Moment bounds for a ligand-bridged chain of ions of spin 1, 1/2 and 1

The cluster has seven orbitals and nine electrons, with model parameters in eV:
- ions A and C: orbitals d₁ and d₂ at ε = 0; U = 3, J = 0.5
- ligands L and M: orbital p at ε = −4; U = 4
- ion B: orbital d₁ at ε = 2; U = 3
Each atom has Σ εᵢnᵢ + U Σ nᵢ↑nᵢ↓, plus Kanamori's (U − 5J/2)nᵢnⱼ − 2J Sᵢ·Sⱼ + J(c†ᵢ↑c†ᵢ↓cⱼ↓cⱼ↑ + h.c.) for each pair of its orbitals. The hopping −t Σσ (c†ᵢσ cⱼσ + h.c.) has t = 1 for A(d₁)–L(p), B(d₁)–L(p), B(d₁)–M(p) and C(d₁)–M(p).

E(S) is this finite model's lowest energy with total spin S, measured from −3 eV, the rounded minimum without hopping. Do high-degree operators on single atoms or bilinears between atoms give the better lower bound?

Bounds are rounded outwards (lower ones down, upper ones up). Gaps and percentages come from the printed numbers, and those marked ≤ are rounded up.

Writing n(s) for n electrons with spin s, the interacting atoms have these lowest energies at and near their fillings:
- A and C: 1(1/2) at 0; 2(0) at 2.5; 2(1) at 1.5; 3(1/2) at 6.5
- L and M: 0(0) at 0; 1(1/2) at −4; 2(0) at −4
- B: 0(0) at 0; 1(1/2) at 2; 2(0) at 7

Without hopping, a lowest state has 2(1) on A, 2(0) on L, 1(1/2) on B, 2(0) on M and 2(1) on C, at 1.5 − 4 + 2 − 4 + 1.5. With it, numerical eigenvectors give E(1/2) ≤ −0.79533, E(3/2) ≤ −0.81036 and E(5/2) ≤ −0.73396. For certified lower bounds we minimize ⟨H⟩ over symmetric moments that make ⟨X†Y⟩ positive semidefinite for X and Y in one list for the whole cluster, in a state annihilated by Σnᵢ − 9, by the total Sᶻ − S and S⁺, and by operators that lead to an impossible sector. The list always has 1, c, c† and the bilinears within each atom.

One route adds the bilinears between atoms, which gives the D, Q and G conditions. The other makes each interacting atom's density matrix positive, and adds the spin-½ parts of its cubic operators c†cc and quintic ones c†c†ccc, with adjoints, in which just one orbital, a hopping one, appears an odd number of times. For example, with A's orbitals numbered in order, the commutator of c₁↑ with that atom's energy is 3n₁↓c₁↑ + 1.5n₂↑c₁↑ + 2n₂↓c₁↑ − 0.5S⁻₂c₁↓ + 0.5c†₁↓c₂↓c₂↑. Spin dressing adds Sᶻc↑ + S⁻c↓, with an ion's spin and another atom's hopping electron.

constraints | moments for each S | seconds | E(1/2) ≥ | E(3/2) ≥ | E(5/2) ≥ | gap/|E(3/2)|
atomic density matrices | 98, 98, 98 | 0.2 | −1.306 | −1.202 | −0.73397 | 48%
those + cubic | 190, 190, 190 | 0.6 | −0.8650 | −0.8510 | −0.73397 | 5.0%
those + cubic + quintic | 298, 298, 298 | 1 | −0.8644 | −0.8493 | −0.73397 | 4.8%
DQG | 367, 367, 367 | 1.6 | −0.8119 | −0.81037 | −0.73397 | ≤0.01%
DQG + atomic density matrices | 372, 372, 372 | 2.8 | −0.8119 | −0.81037 | −0.73397 | ≤0.01%
both routes | 528, 528, 528 | 4.3 | −0.8115 | −0.81037 | −0.73397 | ≤0.01%
both + spin dressing | 766, 766, 766 | 8.0 | −0.7995 | −0.81037 | −0.73397 | ≤0.01%

For the quartet, which hopping takes down to −0.810 eV, DQG ends within 0.01 meV, while the atomic route leaves 38.94 meV. The trial states put the doublet 15.03 meV above the quartet, and the table proves at least 10.86 meV. These are some uncertified optimal moments for S = 3/2, each rounded on its own, where a hop is Σσ (c†c + h.c.).

mean of | first row | with cubic | DQG | last row | trial state, symmetrized
electrons in A(d₁) | 1.000 | 1.055 | 1.045 | 1.045 | 1.045
electrons in A(d₂) | 1.111 | 1.000 | 1.000 | 1.000 | 1.000
electrons in L(p) | 1.889 | 1.914 | 1.923 | 1.923 | 1.923
electrons in B(d₁) | 1.000 | 1.061 | 1.065 | 1.065 | 1.065
spin squared on A | 1.846 | 1.919 | 1.936 | 1.936 | 1.936
spin squared on B | 0.750 | 0.688 | 0.685 | 0.685 | 0.685
hop A(d₁)–L(p) | 0.583 | 0.443 | 0.419 | 0.419 | 0.419
hop L(p)–B(d₁) | 0.583 | 0.441 | 0.401 | 0.401 | 0.401
spin product of A and B | −0.345 | −0.362 | −0.664 | −0.664 | −0.664

Scaling every hopping changes the comparison as follows, leaving out S = 5/2 (within 1 meV throughout).

S | factor | E(S) ≤ | with cubic | gap | DQG | gap
1/2 | 0.25 | −0.049971 | −0.05033 | 0.72% | −0.050057 | 0.17%
1/2 | 0.5 | −0.1995 | −0.2050 | 2.8% | −0.2009 | 0.70%
1/2 | 2 | −3.1581 | −3.587 | 14% | −3.2433 | 2.7%
1/2 | 4 | −11.7355 | −12.073 | 2.9% | −11.7907 | 0.47%
3/2 | 0.25 | −0.050040 | −0.05027 | 0.46% | −0.050041 | ≤0.01%
3/2 | 0.5 | −0.20065 | −0.2040 | 1.7% | −0.20066 | ≤0.01%
3/2 | 2 | −3.26627 | −3.436 | 5.2% | −3.26628 | ≤0.01%
3/2 | 4 | −10.73745 | −10.884 | 1.4% | −10.73746 | ≤0.01%